Raising a lower bound with T1 and T2 operators, a few at a time: H₄⁻ as a straight chain with spacings 1.05 and 1.15 Å in turn

H₄⁻, as a straight chain with spacings 1.05 and 1.15 Å in turn. We keep all 5 electrons, in 4 localized ROHF/6-31G orbitals of the doublet. Filled in the mean field: 1 = σ(H1–H2), 2 = σ(H3–H4). Half filled: 3 = s(H1) − s(H2) − s(H3) + s(H4). Empty: 4 = s(H1) − s(H2) + s(H3) − s(H4).

Let a_p and b_p remove an up and a down electron from orbital p, and E_pq = a_p†a_q + b_p†b_q. Then H = Σ h_pq E_pq + ½ Σ (pq|rs) (E_pq E_rs − δ_qr E_ps) is defined by these rounded integrals, with h_pq = h_qp and (pq|rs) = (qp|rs) = (rs|pq). Any others are set to zero. That can drop small repulsion integrals. With that and the rounding, this H is only a model of the active space. Energies are in millihartree.
h11 = −1577, h22 = −1577, h33 = −1180, h44 = −988, h12 = −124, h13 = 111, h14 = 100, h23 = 111, h24 = −100
(11|11) = 531, (11|22) = 256, (11|33) = 354, (11|44) = 437, (22|22) = 531, (22|33) = 354, (22|44) = 437, (33|33) = 340, (33|44) = 388, (44|44) = 544
(12|12) = 16, (13|13) = 84, (14|14) = 83, (23|23) = 84, (24|24) = 83, (34|34) = 104
(11|12) = 14, (11|13) = 32, (11|14) = −50, (11|23) = −77, (11|34) = 111, (22|12) = 14, (22|13) = −77, (22|23) = 32, (22|24) = 50, (22|34) = −111, (33|12) = 9, (33|13) = −13, (33|14) = −7, (33|23) = −13, (33|24) = 7, (44|12) = 35, (44|13) = −57, (44|14) = −60, (44|23) = −57, (44|24) = 60
(12|13) = −25, (12|14) = −22, (12|23) = −25, (12|24) = 22, (13|14) = 54, (13|23) = −4, (13|24) = −18, (13|34) = 45, (14|23) = 18, (14|24) = 4, (14|34) = −24, (23|24) = −54, (23|34) = −45, (24|34) = −24

E₀ is the lowest energy of this finite-basis H for 5 electrons with total spin 1/2. ⟨H⟩ is linear in the moments γ_pq = ⟨E_pq⟩ and Γ(pq|rs) = ⟨E_pq E_rs⟩ − δ_qr γ_ps, the spin-free one- and two-electron reduced density matrices (RDMs). As H is real, we can take the state to be real, with γ_pq = γ_qp and Γ(pq|rs) = Γ(rs|pq) = Γ(qp|sr). Minimizing ⟨H⟩ over all values of the moments that meet a chosen set of necessary conditions is a semidefinite program, and gives a lower bound (the variational 2-RDM method, or bootstrap).

Our operators are the excitations E_pq, the triplet excitations M_pq = √6 b_p†a_q, the singlet pairs S_pq = b_q a_p + b_p a_q, the triplet pairs T_pq = √6 a_q a_p, the hole pairs S† and T†, and c_p = √2 a_p and c†. The square roots only clear fractions. Averaging a state over all directions of its spin leaves γ and Γ unchanged, so we always do so, for trial states too. Then γ and Γ determine the averages of our operators' products, through ⟨a_p†a_q⟩ = γ_pq/2, ⟨a_p†b_r†b_s a_q⟩ = [2Γ(pq|rs) + Γ(ps|rq)]/6 and ⟨a_p†a_r†a_s a_q⟩ = [Γ(pq|rs) − Γ(ps|rq)]/6, and the same with a and b exchanged.

The N-representability conditions that we impose are:
- Sum rules, two for the number of electrons and one for the total spin: Σ γ_pp = 5, Σ_r Γ(pq|rr) = 4γ_pq and Σ Γ(pq|qp) = −4.
- The square O†O has ⟨O†O⟩ ≥ 0 for every real combination O of the operators in a chosen basis, so that their moment matrix ⟨A†B⟩ is positive semidefinite. It has a block for each type of operator, and the constant 1 counts as type E. Complete blocks give the P (S, T), Q (S†, T†) and G (E, M) conditions.

For a cubic operator O, the three-body terms cancel in the anticommutator {O†, O} = O†O + OO†, which we take as its square. So ⟨{O†, O}⟩ ≥ 0 is one more condition on the same moments (Erdahl). Cubic operators in the basis get blocks of their own, with entries ⟨{A†, B}⟩. The blocks Ec and Ma hold the products E_pq c_r (spin 1/2) and M_pq a_r (spin 3/2), and if complete they give the T2 condition. Sc and Ta hold S_pq c_r (spin 1/2) and T_pq a_r (spin 3/2), and give T1. Not all are independent, as S_pq c_r + S_qr c_p + S_rp c_q = 0.

This H is small enough to diagonalize, so we do that first. To make a trial state, we take the main kets of the exact lowest state, and optimize and round their amplitudes. This trial state, which we don't normalize, gives an upper bound. In its kets, pq creates the singlet pair a_p†b_q† + a_q†b_p†, pp creates a_p†b_p†, and a lone p creates a_p†.
ψ = 500|11 22 3⟩ − 25|11 44 3⟩ − 25|22 44 3⟩ − 21|11 33 4⟩ + 21|22 33 4⟩ − 13|11 34 2⟩ + 13|22 34 1⟩ + 12|11 23 4⟩ + 12|11 33 2⟩ − 12|13 22 4⟩ + 12|22 33 1⟩ − 7|11 44 2⟩ + 7|14 33 2⟩ − 7|22 44 1⟩ − 7|24 33 1⟩
Its energy is U ≈ −4207.851, and its correlation energy, counted from its first ket, is 22. The orbitals hold 1.99, 1.99, 1.01 and 0.02 electrons, each rounded separately. By the gap we mean U minus the lower bound, and by a gain or loss a rise or fall of the lower bound. We also use E₀ to judge our progress and decide when to stop.

We start with every linear and quadratic operator in the basis. The bound is then −4210.777.

At each step we look for single operators or small groups that would rule out the current minimizer, and shortlist them, mainly by cheap estimates that use ψ. We try each candidate by solving again, and keep the one that raises the bound most per operator. Those that we show or work through are picked afterwards: the winner, and a sample that favours large gains and violations. Choices are made before rounding, and ties or very near ties are broken arbitrarily. Gains, losses and computed bounds follow from the rounded gaps, so a very small gain or loss shows as zero. Moments, matrix entries, weights and other diagnostics are each rounded from unrounded values, so they can disagree in the last digits, or show as zero when small. Numbers are computed in floating point unless they are called proved. Proved bounds are rounded outwards, and the windows between them come from the printed numbers, as do percentages. By the minimizer we mean the optimal moments, taken near their analytic centre if they aren't unique.

The dual solution is a certificate: it writes ⟨H⟩ as the bound plus nonnegative terms, such as weighted squares. A term's slack is its value in ψ, so the slacks add up to the gap and show where the bound, or ψ, falls short. In a tight certificate, an operator's square can therefore have a large weight only if the operator nearly annihilates ψ. A certificate's split into squares isn't unique, so squares that we quote in different places can come from different splits.

Step 1. The gap is 2.926. We try 25 candidates, and show 4.
Terms with most slack, taking at most one from each block: the square of E34 + 0.26 E13 − 0.26 E23 − 0.24 E14 + … with weight 234 has 1.3; the square of M14 + M24 + 0.27 M11 − 0.27 M22 + … with weight 37 has 0.32.
The off-diagonal moments that lower the minimizer's energy most, relative to ψ, are Γ(14|14) = −0.120 (−0.098 in ψ; coefficient 83 in ⟨H⟩, counting every term with this moment), Γ(24|24) = −0.120 (−0.098 in ψ; coefficient 83 in ⟨H⟩), Γ(34|43) = −0.014 (−0.006 in ψ; coefficient 104 in ⟨H⟩) and Γ(34|34) = −0.010 (−0.001 in ψ; coefficient 104 in ⟨H⟩).
Gains from some candidates: E11c4, E33c4, E43c3 and E44c4 → 0.278; M13a4, M33a4, M41a4 and M42a4 → 0.070; S23c1, S33c1, S34c1 and S44c1 → 0.254; S33c2, S34c2 and S44c2 → 0.137.
A larger group can help where its members can't. So when progress is slow, we may also add many of a block's operators at once, and repeatedly drop those that the certificate needs least. Of the groups along the way that are small enough for one step (never over 14) and keep over 15% of the gain that the pruning starts with, we take the one that gains most per operator. Blocks that are hardly violated or lack fewer than four operators are left out. A dash means that the operators added gain too little to be worth pruning, or that pruning left no such group.
block | lowest eigenvalue if complete | missing operators | gain from all | group left by pruning | its gain | per operator
Ec | −0.021 | 64 | 2.760 | E11c3, E13c4, E22c3, E23c4, E41c1, E41c3, E42c2, E42c3, E42c4, E43c1, E43c2, E43c3, E43c4, E44c3 | 0.747 | 0.053
Ma | −0.015 | 24 | 1.156 | M11a3, M13a4, M22a3, M23a4, M33a4, M41a4, M42a4 | 0.320 | 0.046
Sc | −0.022 | 24 | 2.102 | S11c2, S11c3, S22c1, S22c3, S33c1, S33c2, S33c4, S34c1, S34c2, S44c1, S44c2, S44c3 | 0.859 | 0.072
We keep S11c2, S11c3, S22c1, S22c3, S33c1, S33c2, S33c4, S34c1, S34c2, S44c1, S44c2 and S44c3.

If a square averages to −v at the minimizer, forcing it up to zero should raise the bound by about kv²/2, where k is its stiffness. A new operator often gains more than that, since it allows other squares too. One extra solve gives the stiffness of every square: 1/k = gᵀ(∇²Φ)⁻¹g, where g is the gradient of that average with respect to the independent moments, and Φ = −μ Σ log det is the interior-point solver's barrier, summed over the blocks and scalar inequalities, at the central path's point with μ = gap/200.

Step 2. The gap is 2.067. We try 14 candidates, and show 7.
Terms with most slack: the square of E34 − 0.55 E14 − 0.55 E24 − 0.18 E12 + … with weight 120 has 0.5; the square of S13† − S23† + 0.2 S14† + 0.2 S24† + … with weight 127 has 0.38.
Off the diagonal, the energy is lowered most by Γ(14|14) = −0.119 (−0.098 in ψ; coefficient 83 in ⟨H⟩), Γ(24|24) = −0.119 (−0.098 in ψ; coefficient 83 in ⟨H⟩) and Γ(11|23) = −0.047 (−0.051 in ψ; coefficient −154 in ⟨H⟩).
add | lowest eigenvector of the enlarged matrix | eigenvalue −v | eigenvector's square in ψ | k | kv²/2 | gain
S11c4 | 0.7 S34c1 − 0.5 S44c1 + 0.4 S33c4 − 0.2 S11c4 + … | −0.0012 | 0.0036 | 38000 | 0.027 | 0.043
S12c3 | 0.6 S34c1 − 0.6 S34c2 + 0.2 S33c1 + 0.05 S12c3 + … | −0.0037 | 0.0025 | 84000 | 0.57 | 0.338
S13c2 | 0.9 S34c2 − 0.4 S44c2 − 0.3 S33c2 + 0.07 S13c2 + … | −0.0040 | 0.0022 | 26000 | 0.21 | 0.256
S13c4 | 0.6 S34c1 + 0.4 S33c4 + 0.4 S44c2 − 0.3 S13c4 + … | −0.0010 | 0.0053 | 27000 | 0.014 | 0.027
S14c3 | 0.7 S34c1 + 0.4 S44c2 + 0.4 S33c4 + 0.2 S14c3 + … | −0.00068 | 0.0033 | 69000 | 0.016 | 0.027
S22c4 | 0.7 S34c2 + 0.5 S44c2 + 0.4 S33c4 − 0.2 S22c4 + … | −0.0012 | 0.0036 | 38000 | 0.027 | 0.043
S23c1 | 0.9 S34c1 + 0.4 S44c1 + 0.3 S33c1 − 0.07 S23c1 + … | −0.0040 | 0.0022 | 26000 | 0.21 | 0.256
We keep S12c3.

Step 3. The gap is 1.729. We try 17 candidates, and show 6.
The minimizer has Γ(11|44) = 0.022 (0.027 in ψ) and Γ(22|44) = 0.022 (0.027 in ψ). For A = S12c4,
⟨{A†, A}⟩ = 4 − 2γ11 − 2γ22 − 2γ44 + 2Γ(11|22) + Γ(11|44) + 2Γ(12|21) + Γ(22|44) = −0.0016
So O = A has ⟨{O†, O}⟩ = −0.0016, against 0.0081 in ψ.
Adding S12c4 would give the enlarged matrix the lowest eigenvalue −0.0048, whose eigenvector's square has stiffness 16000, which suggests a gain of 0.18. It gains 0.173.
Gains from other candidates: S11c4, S22c4 and S23c4 → 0.245; S11c4 and S23c4 → 0.179; S13c4 → 0.098; S13c4 and S22c4 → 0.179; S22c4 → 0.050.
We keep S12c4. Since S12c4 takes an electron from the nearly empty orbital 4, and its adjoint puts an electron into the nearly full σ(H1–H2), both nearly annihilate ψ, and its square averages to only 0.0081 there. The new certificate has S12c4 in the square of S12c4 − 0.57 S34c1 − 0.57 S34c2 − 0.55 S33c4 + …, with weight 30.

Step 4. The gap is 1.556. We try 16 candidates, and show 8.
add | eigenvector | −v | in ψ | k | kv²/2 | gain
S11c4, S22c4, S23c4 | 0.6 S23c4 + 0.5 S44c1 + 0.3 S11c4 − 0.3 S33c4 + … | −0.0048 | 0.0043 | 8900 | 0.10 | 0.177
S11c4, S23c4 | 0.6 S23c4 + 0.5 S44c1 − 0.3 S34c2 − 0.3 S33c4 + … | −0.0044 | 0.0040 | 11000 | 0.11 | 0.164
S13c2 | 0.5 S12c4 − 0.5 S34c2 − 0.5 S34c1 − 0.08 S13c2 + … | −0.0022 | 0.00074 | 44000 | 0.11 | 0.142
S13c4, S22c4 | 0.6 S13c4 − 0.5 S44c2 − 0.3 S34c1 − 0.3 S33c4 + … | −0.0044 | 0.0040 | 11000 | 0.11 | 0.164
S14c2 | 0.6 S44c2 + 0.6 S44c1 − 0.5 S14c2 − 0.1 S34c1 + … | −0.0020 | 0.0021 | 11000 | 0.022 | 0.034
S14c3 | 0.8 S34c1 + 0.4 S44c2 + 0.3 S14c3 + 0.3 S33c4 + … | −0.0012 | 0.0018 | 79000 | 0.057 | 0.091
S23c1 | 0.5 S12c4 − 0.5 S34c1 − 0.5 S34c2 + 0.08 S23c1 + … | −0.0022 | 0.00074 | 44000 | 0.11 | 0.142
S23c4 | 0.6 S34c2 − 0.5 S23c4 − 0.4 S44c1 + 0.3 S33c4 + … | −0.0020 | 0.0032 | 21000 | 0.042 | 0.091
We keep S13c2. To see why S34c2 and S13c2 go together, note that S34c2|22 34 1⟩ = −2 S13c2|11 22 3⟩ and S34c2|13 22 4⟩ = S13c2|11 22 3⟩. In ψ, |22 34 1⟩, |13 22 4⟩ and |11 22 3⟩ have amplitudes 13, −12 and 500, so they cancel in S34c2 + 0.076 S13c2. Its square averages to 0.020 in ψ, against 0.032 for S34c2 alone. The new certificate has S13c2 in the square of S34c1 + S34c2 − 0.64 S12c4 + 0.16 S13c2 + …, with weight 36, and its cross terms with S13c2 supply 23 of the coefficient 90 of Γ(13|34) in ⟨H⟩.

Step 5. The gap is 1.414. We try 13 candidates, and show 9.
add | eigenvector | −v | in ψ | k | kv²/2 | gain
S11c4 | 0.7 S44c1 − 0.5 S12c4 − 0.3 S33c4 + 0.2 S11c4 + … | −0.00057 | 0.0022 | 34000 | 0.006 | 0.019
S11c4, S13c4, S22c4 | 0.7 S13c4 − 0.4 S44c2 − 0.3 S33c4 + 0.3 S22c4 + … | −0.0058 | 0.0044 | 9800 | 0.16 | 0.219
S11c4, S13c4, S22c4, S23c4 | 0.5 S13c4 − 0.5 S23c4 − 0.3 S11c4 + 0.3 S22c4 + … | −0.0069 | 0.0062 | 12000 | 0.29 | 0.463
S13c4 | 0.6 S13c4 − 0.4 S33c4 − 0.4 S34c1 − 0.4 S44c2 + … | −0.0028 | 0.0034 | 19000 | 0.074 | 0.081
S13c4, S22c4 | 0.7 S13c4 − 0.4 S44c2 − 0.4 S33c4 − 0.3 S34c1 + … | −0.0051 | 0.0038 | 11000 | 0.14 | 0.178
S14c3 | 0.5 S34c1 + 0.4 S33c4 + 0.4 S44c2 + 0.4 S14c3 + … | −0.0018 | 0.0019 | 52000 | 0.084 | 0.081
S22c4 | 0.7 S44c2 + 0.5 S12c4 + 0.3 S33c4 − 0.2 S22c4 + … | −0.00057 | 0.0022 | 34000 | 0.006 | 0.019
S23c4 | 0.6 S23c4 − 0.4 S33c4 − 0.4 S34c2 + 0.4 S44c1 + … | −0.0028 | 0.0033 | 19000 | 0.074 | 0.081
S24c3 | 0.5 S34c2 + 0.4 S33c4 − 0.4 S44c1 + 0.4 S24c3 + … | −0.0018 | 0.0019 | 52000 | 0.084 | 0.081
We keep S11c4, S13c4, S22c4 and S23c4. Since S11c4 takes an electron from the nearly empty orbital 4, and its adjoint puts an electron into the nearly full σ(H1–H2), both nearly annihilate ψ, and its square averages to only 0.050 there. The new certificate has S11c4 in the square of S23c4 − 0.88 S13c4 + 0.46 S11c4 + 0.39 S34c1 + …, with weight 31, and its cross terms with S11c4 supply 125 of the coefficient 222 of γ13 in ⟨H⟩.

Step 6. The gap is 0.951. We try 2 candidates.
Slack in each block or other part of the certificate, leaving out any that rounds to zero: E 0.15, M 0.01, S† 0.15, Sc 0.64.
Terms with most slack: the square of S13c4 − S23c4 − 0.48 S11c4 + 0.48 S22c4 + … with weight 28 has 0.41; the square of E14 + E24 − 0.45 E34 + 0.06 E41 + … with weight 80 has 0.08.
Gains from some candidates: S14c2 → 0.127; S24c1 → 0.127.
We keep S14c2.

With 20 operators added, the bound is −4208.675 and the gap is 0.824. We stop here, after trying two more steps and undoing them, because they gain little per operator. The first one's best candidate, M11a4, M12a4, M13a4, M21a2, M21a4, M22a4, M23a4, M31a3, M32a3 and M41a2, found by adding many operators at once and pruning them, would gain 0.055, which is only 0.0055 per operator.

To judge what completing one block would gain, we can add up kv²/2 over the negative eigenvectors that it would have at the last minimizer:
block | lowest eigenvalue | Σ kv²/2 | gain
Ec | −0.0043 | 1.5 | 0.678
Ma | −0.0014 | 0.067 | 0.070
Sc | 0 | 0 | 0.000
Ta | 0.0083 | 0 | 0.000
Completing every cubic block would leave a gap of 0.146.

The sum-of-squares certificate for the conditions that we chose, rounded to rational numbers and verified in exact arithmetic, proves E₀ ≥ −4208.675. These are some of its main squares:
weight | operator | slack
152 | S11† + 0.42 S13† − 0.27 S23† + 0.15 S33† + … | 0.05
151 | S22† + 0.46 S23† − 0.32 S13† − 0.14 S34† + … | 0.04
61 | S34c1 + 0.99 S34c2 − 0.8 S12c4 − 0.35 S44c2 + … | 0.12
50 | S14c2 + 0.87 S23c4 − 0.87 S13c4 + 0.51 S12c4 + … | 0.30
44 | S44c1 + 0.39 S23c4 − 0.33 S33c4 + 0.21 S44c2 + … | 0.06
38 | S44c2 − 0.48 S13c4 + 0.44 S33c4 − 0.31 S12c4 + … | 0.07
Note that S22†|11 33 4⟩ = −2 S34†|11 22 3⟩. These kets have amplitudes −21 and 500 in ψ, so they cancel in S22† − 0.084 S34†. Its square averages to 0.010 in ψ, against 0.017 for S22† alone.

With the trial state, we have proved −4208.675 ≤ E₀ ≤ −4207.850, a window of 0.825, or 3.8% of ψ's correlation energy. Our earlier diagonalization gave E₀ ≈ −4207.865, so the lower bound is off by 0.810 and the upper by 0.015.